Anisotropic chiral two-photon Rabi model: lowest level of a sector

A doublet (σz = ±1, σ₊ = σ₋† = |↑⟩⟨↓|) couples to untruncated oscillators a and b. In units of a's quantum,
H = a†a + b†b + 1.5σz + 0.6(a²σ₊ + a†²σ₋) + 0.2(b†²σ₊ + b²σ₋).
Enclose the lowest energy E among the states that H connects to |0,0,↓⟩ (no quanta in a, none in b).

Bounds are rounded outwards (lower ones down, upper ones up). Gaps, misses and percentage errors come from the printed numbers.

a²σ₊ annihilates |0,0,↓⟩, and b†²σ₊ and a†²σ₋ alternately generate |0,0,↓⟩, |0,2,↑⟩, |2,2,↓⟩, |2,4,↑⟩, |4,4,↓⟩, …. In this chain d(n) = ⟨n|H|n⟩ and β(n) = ⟨n−1|H|n⟩², counting sites from 0.
|2j,2j,↓⟩: d(2j) = 2j + 2j − 1.5 = 4j − 1.5, β(2j) = 0.36(2j)(2j−1).
|2j,2j+2,↑⟩: d(2j+1) = 2j + (2j+2) + 1.5 = 4j + 3.5, β(2j+1) = 0.04(2j+2)(2j+1).
Thus d = −1.5, 3.5, 2.5, 7.5, 6.5, 11.5, 10.5, 15.5, … and β = 0, 0.08, 0.72, 0.48, 4.32, 1.2, 10.8, 2.24, ….

For any weight q > 0, a link can lower the energy by at most qψ(n)² + (β/q)ψ(n−1)², by a completed square. So H ≥ diag R, with R(n) = d(n) − q(n) − β(n+1)/q(n+1) and q(0) = 0. The weights q(2j) = 1.6(2j) and q(2j+1) = 1.6(2j+2) give
R(2j) = 4j − 1.5 − 1.6(2j) − 0.025(2j+1) = 0.75j − 1.525,
R(2j+1) = 4j + 3.5 − 1.6(2j+2) − 0.225(2j+1) = 0.35j + 0.075.
So R = −1.525, 0.075, −0.775, 0.425, −0.025, … and E ≥ R(0) = −1.525.

Now keep sites 0 to 3 exact. Beyond site 3, R(n) ≥ R(4) = −0.025 ≥ x = −1.5167, so there the pivots of H − x, eliminated inwards by p(n) = d(n) − x − β(n+1)/p(n+1), are at least q(n). From q(4) = 6.4, rounding down:
p(3): 9.0167 − 4.32/6.4 → 8.3417
p(2): 4.0167 − 0.48/8.3417 → 3.9591
p(1): 5.0167 − 0.72/3.9591 → 4.8348
p(0): 0.0167 − 0.08/4.8348 → 0.0001
All are positive, so E ≥ −1.5167. The state ψ = (100, −6, 1) has Σψ² = 10037 and Σdψ² = −15000 + 126 + 2.5 = −14871.5, and the links subtract 2(600√0.08 + 6√0.72) ≥ 349.5, so ⟨H⟩ ≤ (−14871.5 − 349.5)/10037 ≤ −1.5164.

The coupling lowers the level by S = d(0) − E ≈ 0.0165. Each row is a separate certificate, whose pivots keep more digits than the worked ones.
last site kept | lower (pivots) | upper (chain cut there) | gap/S | time
1 | −1.51670 | −1.51594 | 0.046 | 3 ms
2 | −1.516550 | −1.516538 | 7.3e-4 | 3 ms
3 | −1.51654711 | −1.51654642 | 4.2e-5 | 4 ms
4 | −1.5165469672 | −1.5165469582 | 5.5e-7 | 3 ms

The bound −1.525 misses by 51% of S, of which 66% is ⟨R⟩ − R(0) and 34% the dropped squares. Uncertified, ⟨a†a⟩ ≈ 3.16e-4, ⟨b†b⟩ ≈ 0.00714 and ⟨σz⟩ ≈ −0.993.

Second-order perturbation theory about site 0 gives −1.5 − 0.08/5 ≈ −1.516000, which is too high by 3.3% of S. Fourth order adds (0.08/5²)(0.08/5 − 0.72/4) ≈ −0.000525, and the sum, −1.516525, is too high by 0.13% of S.

With the couplings scaled by λ, new round weights, and the miss and S taken from each row's upper bound:
λ | bound from the least R | E | its miss/S
0.25 | −1.502000 | [−1.501003, −1.501002] | 100%
0.5 | −1.50625 | [−1.50404, −1.50403] | 55%
1.5 | −1.5600 | [−1.5390, −1.5389] | 54%
2 | −1.6600 | [−1.5742, −1.5741] | 116%